Two-electron density-matrix bounds for triplet VP, (10e, 10o)

The bond length is set to 2.07 Å. H is the Coulomb Hamiltonian of 10 electrons in the 10 natural orbitals of a ³A₁ CASSCF/def2-SVP solution, with 14 inner orbitals (8 a₁, 3 b₁, 3 b₂) kept full. This finite model is defined by its integrals in double precision, and its lower bounds say nothing about the continuum.

Orbitals (C2v labels; main atomic weights; outer means beyond the valence shells):
1 (a₁): P 3sσ
2 (a₁): σ; P 3p 67%, V 3d 22%
3 (b₁), 4 (b₂): π; P 3p 59%, V 3d 40%
5 (a₁): V 3dδ
6 (a₁): σ on V; V 4s 63%, V 3d 34%
7 (b₁), 8 (b₂): π*; V 3d 59%, P 3p 40%
9 (a₁): σ*; V 3d 39%, P 3p 32%
10 (a₂): outer P dδ

The determinant Φ with occupations |2222110000⟩ and unpaired spins up lies at −1283.1775 hartree. E is H's lowest triplet eigenvalue, in millihartree (mEh) from there, and −E will be called the correlation energy. How closely does each positivity condition bound E, and what does it forbid?

Energy bounds are rounded outwards (lower ones down, upper ones up). The gaps and percentages that follow come from the printed numbers, and are rounded down where marked ≥.

⟨H⟩ is linear in the one- and two-electron density matrices (the moments), so its minimum under conditions that every state obeys is a lower bound, here certified in interval arithmetic. The minimizing moments are called the optimum. With annihilators a, occupations n = a†a and their total N, ⟨B†B⟩ ≥ 0 for any linear combination B of monomials aa (D), a†a† (Q) or a†a (G). For aaa (T1) or a†aa (T2), the three-electron terms cancel in ⟨B†B + BB†⟩ ≥ 0. T2′ is ⟨B†B + CC†⟩ ≥ 0, where C is of type a†aa and B adds single annihilators to it. The moments are averaged over the triplet (Ψ's below, too), and obey the sum rules ⟨S²⟩ = 2 and ⟨X(N − 10)⟩ = 0 for X = 1 or a†a. So the 10 electrons form 14 singlet and 31 triplet pairs, as do the 10 holes. The 755 distinct moments fill blocks of these sizes.
operators | A₁ | A₂ | B₁ | B₂
D, Q, spin 0 | 22 | 9 | 12 | 12
D, Q, spin 1 | 12 | 9 | 12 | 12
G, spin 0 | 34 | 18 | 24 | 24
G, spin 1 | 34 | 18 | 24 | 24
T1, spin 1/2 | 93 | 73 | 82 | 82
T1, spin 3/2 | 24 | 32 | 32 | 32
T2, spin 1/2 | 284 | 220 | 248 | 248
T2, spin 3/2 | 117 | 105 | 114 | 114

H couples Φ by V = 21 mEh to a function with occupations |2212111000⟩ that lies Δ = 95 above it, so those two alone reach about Δ/2 − √(V² + Δ²/4) = −4.4. Full CI (7,344 ³A₁ functions) gives a state Ψ with the leading weights |2222110000⟩ 0.682, |2212111000⟩ 0.038, |2221110100⟩ 0.038, |2211111100⟩ 0.035, |2202112000⟩ 0.032, |2220110200⟩ 0.032 and occupations 1.990, 1.864, 1.777, 1.777, 1.000, 0.993, 0.223, 0.223, 0.146, 0.008. Another triplet lies only about 84 mEh higher, so an optimum may resemble a mixture of states more than Ψ. Ψ proves E ≤ −231.38 and is numerically exact, so a lower bound's gap to that is its own slack. Among cheaper upper bounds, CISD (230 functions) gives −185, CISDT (1,310 functions) gives −202 and CISDTQ (3,651 functions) gives −224.2, with excitations counted by orbital occupations.

In the ladder, Pauli caps each spin orbital at one electron. An eigenvalue is the least value of a condition's mean square over B with coefficients of norm 1, and the last column has those below −10⁻⁵ of the next two conditions, at each optimum.
conditions | E ≥ | gap | gap over −E | seconds | eigenvalues
D | −6936 | 6704.62 | 2898% | 0.2 | Q −4.0, G −20
D+Pauli | −5399 | 5167.62 | 2233% | 0.3 | Q −1.0, G −6.4
DQ | −3808 | 3576.62 | 1546% | 0.4 | G −4.0, T1 −0.50
DG | −292.4 | 61.02 | 26% | 0.5 | Q −0.14, T1 −0.14
DQG | −277.9 | 46.52 | 20% | 0.6 | T1 −0.042, T2 −0.057
DQG+T1 | −260.0 | 28.62 | 12% | 1.2 | T2 −0.022, T2′ −0.035
DQG+T2 | −247.89 | 16.51 | 7.1% | 10 | T1 −0.00098, T2′ −0.015
DQG+T1+T2 | −247.84 | 16.46 | 7.1% | 12 | T2′ −0.015
DQG+T1+T2′ | −241.00 | 9.62 | 4.2% | 12 | –

D alone lets orbital 1 [P 3sσ] hold 3.93 electrons, and Pauli closes 23% of the D gap.

The D+Pauli optimum violates Q, for example on orbital 1 [P 3sσ]. For B = a†₁↑a†₁↓, B†B = (1−n₁↑)(1−n₁↓) = 1 − n₁↑ − n₁↓ + n₁↑n₁↓ has the mean 0.002 in Ψ, but −0.634 in that optimum. In all, Q closes 31% of the D+Pauli gap. Imposing this inequality alone gives E ≥ −5360, or 2.5% of the gain from Q.

The DQ optimum violates G, for example on orbitals 5 [V 3dδ] and 10 [outer P dδ]. For B = a†₅↑a₁₀↓, B†B = (1−n₅↑)n₁₀↓ = n₁₀↓ − n₅↑n₁₀↓ has the mean 0.002 in Ψ, but −2.394 in that optimum. In all, G closes 99% of the DQ gap. Imposing this inequality alone gives E ≥ −3772, or 1.0% of the gain from G. All of G on these 2 orbitals gives E ≥ −3772, or 1.0% of that gain.

The DG optimum violates Q, for example on orbitals 1 [P 3sσ], 2 [σ] and 6 [σ on V]. Take B₁ = a†₁↑a†₂↓ and B₂ = a†₆↑a†₆↓.
rounded mean of | Ψ | DG
B₁†B₁ = (1−n₁↑)(1−n₂↓) = 1 − n₁↑ − n₂↓ + n₁↑n₂↓ | 0.001 | 0.014
B₂†B₂ = (1−n₆↑)(1−n₆↓) = 1 − n₆↑ − n₆↓ + n₆↑n₆↓ | 0.011 | 0.004
B₁†B₂ = a₂↓a₁↑a†₆↑a†₆↓ = a†₆↑a†₆↓a₂↓a₁↑ | 0.000 | −0.033
In the last column the cross term's size exceeds the Cauchy–Schwarz limit √(0.014×0.004) = 0.007. For B = B₁ + B₂, ⟨B†B⟩ = 0.014 + 0.004 − 2×0.033 = −0.048, against 0.012 in Ψ. In all, Q closes 24% of the DG gap. Imposing this 2×2 block alone gains next to nothing. All of Q on these 3 orbitals gives E ≥ −292.2, or 1.4% of the gain from Q.

The DQG optimum violates T1, for example on orbitals 2 [σ], 6 [σ on V] and 9 [σ*]. For B = a₉↑a₆↑a₂↑ (braces are anticommutators), {B†, B} = n₂↑n₆↑n₉↑ + (1−n₂↑)(1−n₆↑)(1−n₉↑) = 1 − n₂↑ − n₆↑ − n₉↑ + n₂↑n₆↑ + n₂↑n₉↑ + n₆↑n₉↑ has the mean 0.008 in Ψ, but −0.014 in that optimum. In all, T1 closes 38% of the DQG gap. Imposing this inequality alone gives E ≥ −277.5, or 2.2% of the gain from T1. All of T1 on these 3 orbitals gives E ≥ −276.6, or 7.3% of that gain.

The DQG optimum violates T2, for example on orbitals 2 [σ], 6 [σ on V] and 9 [σ*]. Take B₁ = a†₆↓a₉↑a₆↑ and B₂ = a†₉↓a₉↑a₂↑.
rounded mean of | Ψ | DQG
{B₁†, B₁} = n₆↑(1−n₆↓)n₉↑ + (1−n₆↑)n₆↓(1−n₉↑) = n₆↓ − n₆↑n₆↓ + n₆↑n₉↑ − n₆↓n₉↑ | 0.491 | 0.471
{B₂†, B₂} = n₂↑n₉↑(1−n₉↓) + (1−n₂↑)(1−n₉↑)n₉↓ | 0.034 | 0.006
{B₁†, B₂} = −[n₉↑ + (1−n₉↑)]a†₆↑a†₉↓a₆↓a₂↑ = −a†₆↑a†₉↓a₆↓a₂↑ | 0.072 | 0.104
In the last column the cross term's size exceeds the Cauchy–Schwarz limit √(0.471×0.006) = 0.053. For B = B₁ − 3B₂, ⟨B†B + BB†⟩ = 0.471 + 9×0.006 − 6×0.104 = −0.099, against 0.365 in Ψ. In all, T2 closes 65% of the DQG gap. Imposing this 2×2 block alone gives E ≥ −277.5, or 1.3% of the gain from T2. All of T2 on these 3 orbitals gives E ≥ −276.5, or 4.7% of that gain.

The DQG+T1 optimum violates T2, for example on orbitals 1 [P 3sσ], 3, 4 [π], 7, 8 [π*] and 10 [outer P dδ]. Take B₁ = a†₇↓a₁₀↑a₄↑, B₂ = a†₈↓a₁₀↑a₃↑ and B₃ = a†₁₀↓a₁₀↑a₁↑.
rounded mean of | Ψ | DQG+T1
{B₁†, B₁} = n₄↑(1−n₇↓)n₁₀↑ + (1−n₄↑)n₇↓(1−n₁₀↑) = n₇↓ − n₄↑n₇↓ + n₄↑n₁₀↑ − n₇↓n₁₀↑ | 0.0309 | 0.0349
{B₂†, B₂} = n₃↑(1−n₈↓)n₁₀↑ + (1−n₃↑)n₈↓(1−n₁₀↑) | 0.0309 | 0.0349
{B₃†, B₃} = n₁↑n₁₀↑(1−n₁₀↓) + (1−n₁↑)(1−n₁₀↑)n₁₀↓ | 0.0038 | 0.0014
{B₁†, B₂} = −[n₁₀↑ + (1−n₁₀↑)]a†₄↑a†₈↓a₇↓a₃↑ = −a†₄↑a†₈↓a₇↓a₃↑ | −0.0056 | −0.0042
{B₁†, B₃} = −[n₁₀↑ + (1−n₁₀↑)]a†₄↑a†₁₀↓a₇↓a₁↑ = −a†₄↑a†₁₀↓a₇↓a₁↑ | 0.0051 | 0.0082
{B₂†, B₃} = −[n₁₀↑ + (1−n₁₀↑)]a†₃↑a†₁₀↓a₈↓a₁↑ = −a†₃↑a†₁₀↓a₈↓a₁↑ | −0.0051 | −0.0082
For B = B₁ − B₂ − 4B₃, the last column gives ⟨B†B + BB†⟩ = 0.0349 + 0.0349 + 16×0.0014 + 2×0.0042 − 8×0.0082 − 8×0.0082 = −0.0306, against 0.0522 in Ψ. In all, T2 closes 42% of the DQG+T1 gap. Imposing this 3×3 block alone gives E ≥ −259.7, or 2.5% of the gain from T2. All of T2 on these 6 orbitals gives E ≥ −258.8, or 9.9% of that gain.

T2′ closes 42% of the DQG+T1+T2 gap. Its eigenvalue −0.015 at that optimum belongs to B = 0.82 a₉↑ − 0.16 a₂↑ − 0.15 n₉↓a₉↑ − 0.13 a†₉↓a₉↑a₂↓ + 0.12 a†₉↓a₆↓a₆↑ + …

The optima's moments, here and above, are uncertified. In this selection, n with no arrow counts both spins, and S is an orbital's spin.
rounded mean of | Ψ | DQG+T1+T2′ | DQG+T1 | DQG | DQ
n₁ | 1.990 | 1.989 | 1.983 | 1.981 | 1.000
n₂ | 1.864 | 1.844 | 1.832 | 1.840 | 1.000
n₃, n₄ | 1.777 | 1.754 | 1.738 | 1.740 | 1.000
n₅ | 1.000 | 0.999 | 0.989 | 0.998 | 1.000
n₆ | 0.993 | 0.994 | 1.005 | 1.013 | 1.000
n₇, n₈ | 0.223 | 0.245 | 0.271 | 0.255 | 1.000
n₉ | 0.146 | 0.165 | 0.161 | 0.159 | 1.000
n₁₀ | 0.008 | 0.010 | 0.013 | 0.019 | 1.000
a†₇↑a†₇↓a₃↓a₃↑ | −0.186 | −0.192 | −0.209 | −0.226 | 0.000
a†₉↑a†₉↓a₂↓a₂↑ | −0.119 | −0.131 | −0.153 | −0.161 | 0.000
a†₁₀↑a†₁₀↓a₁↓a₁↑ | −0.022 | −0.025 | −0.027 | −0.039 | 0.000
S₅·S₆ | 0.242 | 0.242 | 0.234 | 0.245 | 0.000
S₃·S₇ | −0.027 | −0.025 | −0.026 | −0.037 | 0.653

So −241.00 ≤ E ≤ −231.38. CISD provably holds at least 185/277.9 ≥ 66.5% of the correlation energy by DQG, and 185/241.00 ≥ 76.7% by DQG+T1+T2′.